A two-electron quantum dot, between two solvable couplings

Two electrons in ℝ² have H = ½(p₁² + p₂² + r₁² + r₂²) + V in oscillator units, with V = 1/r at distance r. In effective atomic units that is ω = 1. E is the lowest level with relative angular momentum 1 (a triplet) and an unexcited centre of mass.

Bounds are rounded outwards (lower ones down, upper ones up), and λ's fraction of the way between the solvable couplings is rounded down. Relative errors come from the printed numbers.

Write the state as f(r) times the free r exp(−r²/4). On f, H = 3 + K + V, and means ⟨…⟩ have the weight r³ exp(−r²/2). Here Krᵏ = k rᵏ − k(k + 2) rᵏ⁻². With V = λ/r and ε = E − 3, f = Σcₖrᵏ needs k(k + 2)cₖ = λcₖ₋₁ + (k − 2 − ε)cₖ₋₂, with c₀ = 1.

At λ = 0, f = 1 has ε = 0.

To end at degree 1 the series needs ε = 1, and then c₁ = (1/3)λ and c₂ = −1/8 + (1/24)λ². The largest zero of c₂, λ² = 3, λ ≈ 1.73205, gives the nodeless ground state f ≈ 1 + 0.5774r.

ε(λ) is concave, being a minimum of linear functions, and λ = 1 lies at least 0.57735 of the way from 0 to 1.73205, so ε ≥ 0.57735 ≥ 0.577. The two exact states, used as trial states, give the tangents 1 × 0.62666 ≤ 0.627 and 1 − 0.73205 × 0.53462 ≤ 0.609, whose slopes are their means of 1/r. The chord can be rescaled. Give the first problem 0.45 of the relative kinetic energy and 0.333 of the trap, and the second the rest. They use 1.73205(0.55³ × 0.667)^¼ ≈ 0.9997 of λ, so ε ≥ 2√(0.45 × 0.333) + 3√(0.55 × 0.667) − 2 ≥ 0.5912.

At λ = 1 itself, take ε = 0.333, the best from a scan, and stop at degree 1, working with exact coefficients and rounding only for display:
f ≈ 1 + (1/3)r
(K + V − 0.333)f ≈ 0.0003333 + 0.2223r.
Both are positive, so Barta gives ε ≥ 0.333.

⟨Krᵏ⟩ = 0 and ⟨r⟩ = μ = (3/2)√(π/2) ≈ 1.879971 give ⟨r²⟩ = 4. So Barta's unrounded f has ⟨f²⟩ ≈ 2.6978, mean 0.333 + 0.265023 and variance 0.003160. The second level is 2 at λ = 0, and it rises with λ, so Temple subtracts 0.003160/(2 − 0.598023).

Against the estimate ε ≈ 0.59649888 from 14 powers:
method | ε | relative error
chord | ≥ 0.577 | 3.3%
rescaled chord | ≥ 0.5912 | 0.89%
series of degree 1 | ≥ 0.333 | 44%
Temple | ≥ 0.59576 | 0.12%
better tangent | ≤ 0.609 | 2.1%
mean of Barta's f | ≤ 0.5981 | 0.27%
Hence 3.59576 ≤ E ≤ 3.5981.